A two-dimensional exciton moving across a magnetic field

An electron and a hole with mass ratio m_h/m_e = 1 have pseudomomentum K = 0.5 across a field B = 1, which puts their guiding centres K/B = 0.5 apart. In units with reduced mass and Coulomb coupling 1, their relative motion has H = ½p² + 0.125(x − 0.5)² + 0.125y² − 1/r. Enclose E, the lowest level with odd parity under y → −y, in the 2D continuum.

Bounds, including intermediate ones, are rounded outwards (lower ones down, upper ones up), and each ε up to which W ≥ 0 is proved is rounded down. Gaps and percentages come from the printed numbers.

Expanded, H = H₀ − 1/r with H₀ = ½p² + 0.125r² − 0.125x + 0.03125. Its normal modes have Ω = 0.5 along x; Ω = 0.5 along y, with one quantum of 0.5 for the odd parity. So its spectrum in the sector starts at E₀ = 1.

Dropping the harmonic terms leaves the Coulomb level n = 3/2, so E ≥ −2/9. Giving 0.27p² to the attraction puts its level n = 3/2 at −(2/9)/0.54. Then H₀ − 0.27p² starts at 1·√0.46 ≥ 0.6782. Together, E ≥ 0.2666. From above, the trial function r e^(−λr) with n, abs(m) = 3/2, 1 has ⟨H⟩ = 0.5λ² − (2/3)λ + 0.03125 + 0.625/λ², and λ = 1.3 gives E ≤ 0.3795.

To prove E ≥ ε, show that H − ε has no negative eigenvalue. For a share t of the kinetic energy, write H − ε = [t(p² + λ²)/2 − 1/r] + W. The bracket is diagonal in the Sturmians, which are Coulomb functions with the common exponent λ and ⟨1/r⟩ = 1. Its entries are tλn − 1, with n = radial nodes + |m| + ½, so only the first few are negative. If W ≥ 0, then W ≥ WP(PWP)⁻¹PW for any projector P (Aronszajn), and with P on a few Sturmians that leaves a finite matrix. For one function φ, with w = ⟨s, Wφ⟩ on each Sturmian s, the determinant changes sign, so that one negative eigenvalue is lifted, if ⟨φ, Wφ⟩ + Σw²/(tλn − 1) < 0. Sturmians left out of a table have w = 0.

Take t = 0.41, λ = 1.5 and ε = 0.3068. Then H₀ − 0.205p² starts at 1·√0.59 ≥ 0.76811. That is at least ε + tλ²/2 = 0.76805, so W ≥ 0. For the single Sturmian φ with n, abs(m) = 3/2, 1,
  Wφ = [1.3275/r − 1.40055 + 0.125r² − 0.125x]φ.
The table has each operator's element between s and φ at λ = 1. By scaling, w is their sum with the weights −1.40055/1.5 = −0.9337, 0.125/1.5³ ≈ 0.037037 and −0.125/1.5² ≈ −0.055556, plus 1.3275 for s = φ.
s (n, abs(m)) | overlap | r² | x | w | tλn − 1 | w²/(tλn − 1)
3/2, 1 | 3/2 | 15/2 | 0 | 0.2047 | −0.0775 | −0.5407
5/2, 1 | −√3/2 | −15√3/2 | 0 | 0.3275 | 0.5375 | 0.1995
5/2, 2 | 0 | 0 | 5√3/4 | −0.1203 | 0.5375 | 0.02692
7/2, 1 | 0 | 15√6/4 | 0 | 0.3402 | 1.1525 | 0.1004
7/2, 2 | 0 | 0 | −√15/4 | 0.05379 | 1.1525 | 0.002511
9/2, 1 | 0 | −3√10/4 | 0 | −0.08784 | 1.7675 | 0.004365
The last column and ⟨φ, Wφ⟩ = 0.2047 add up to −0.0023 < 0. That lifts the bracket's only negative entry, so E ≥ 0.3068.

Now P takes all Sturmians with n ≤ N. The upper bound is Rayleigh–Ritz's in the same shells, with its own λ, and both are checked in interval arithmetic.
N | functions | λ | t | lower | upper | gap/binding | seconds, given λ
3/2 | 1 | 1.5 | 0.41 | 0.3068 | 0.380 | 0.11 | 0.03
5/2 | 3 | 2 | 0.272 | 0.3092 | 0.326 | 0.024 | 0.03
7/2 | 6 | 2.4 | 0.2023 | 0.31018 | 0.3149 | 0.0069 | 0.04
11/2 | 15 | 2.4 | 0.2021 | 0.311090 | 0.31144 | 5.1e-4 | 0.05
15/2 | 28 | 2.4 | 0.2021 | 0.3111282 | 0.311152 | 3.5e-5 | 0.06
21/2 | 55 | 3 | 0.1372 | 0.31113734 | 0.31113782 | 7.0e-7 | 0.08
The binding energy obeys 0.68886218 ≤ E₀ − E ≤ 0.68886266, and relative gaps use its lower end. The earlier lower bounds fall short of the best upper one by 77% (free atom), 6.5% (shared kinetic energy) and 0.63% (one-function projection).

Perturbation theory from −2/9 adds 1.4375 at first order, and −14.13 (|m| = 1) and −0.2719 (|m| = 2) at second order. Its total, −13.2, is below the best lower bound by 1960% of the binding energy.

Keeping only the lowest angular momenta, at N = 15/2 and the same λ, with t searched afresh:
max abs(m) | its weight in ψ at N = 21/2 (uncertified) | lower | upper
1 | 0.9784 | 0.3084 | 0.327
2 | 0.0213 | 0.311117 | 0.31146
3 | 2.4e-4 | 0.3111280 | 0.311156
4 | 1.9e-6 | 0.3111282 | 0.311152
5 | 1.2e-8 | 0.3111282 | 0.311152

At N = 15/2 and λ = 2.4, a small t leaves more Sturmians with tλn < 1, and a large t makes W ≥ 0 fail sooner:
t | 1/(tλ) | W ≥ 0 is proved up to ε = | lower
0.02 | 20.8 | 0.9323 | none found
0.05 | 8.33 | 0.8306 | 0.273
0.1 | 4.17 | 0.6606 | 0.31091
0.2021 | 2.06 | 0.3112 | 0.3111282
0.4 | 1.04 | −0.3775 | −0.378

The best Ritz function's moments (uncertified), with the first trial's in brackets, are ⟨1/r⟩ ≈ 0.784 (0.867), ⟨x²⟩ ≈ 0.774 (0.740), ⟨y²⟩ ≈ 2.10 (2.22) and ⟨x⟩ ≈ 0.247 (0).

Other levels, bounded the same way:
sector | level | lower | upper | level − E ≥ | ≤
even in y | 1 | −1.92497 | −1.92493 | −2.23611 | −2.23606

The sector's lowest level of H + gx is concave in g, and its slope is the mean ⟨x⟩. So the chords between lower bounds at ±g and E ≤ 0.31113782 enclose that mean.
g | lower at g | lower at −g | mean ≥ | ≤
0.04 | 0.31941007 | 0.29957436 | 0.206 | 0.290
0.004 | 0.31211076 | 0.31013101 | 0.2432 | 0.2518
0.0004 | 0.31123616 | 0.31103815 | 0.2458 | 0.2492
The exciton's velocity is dE/dK = 0.25·(0.5 − ⟨x⟩), so 0.06270 ≤ dE/dK ≤ 0.06355, against 0.125 without the field.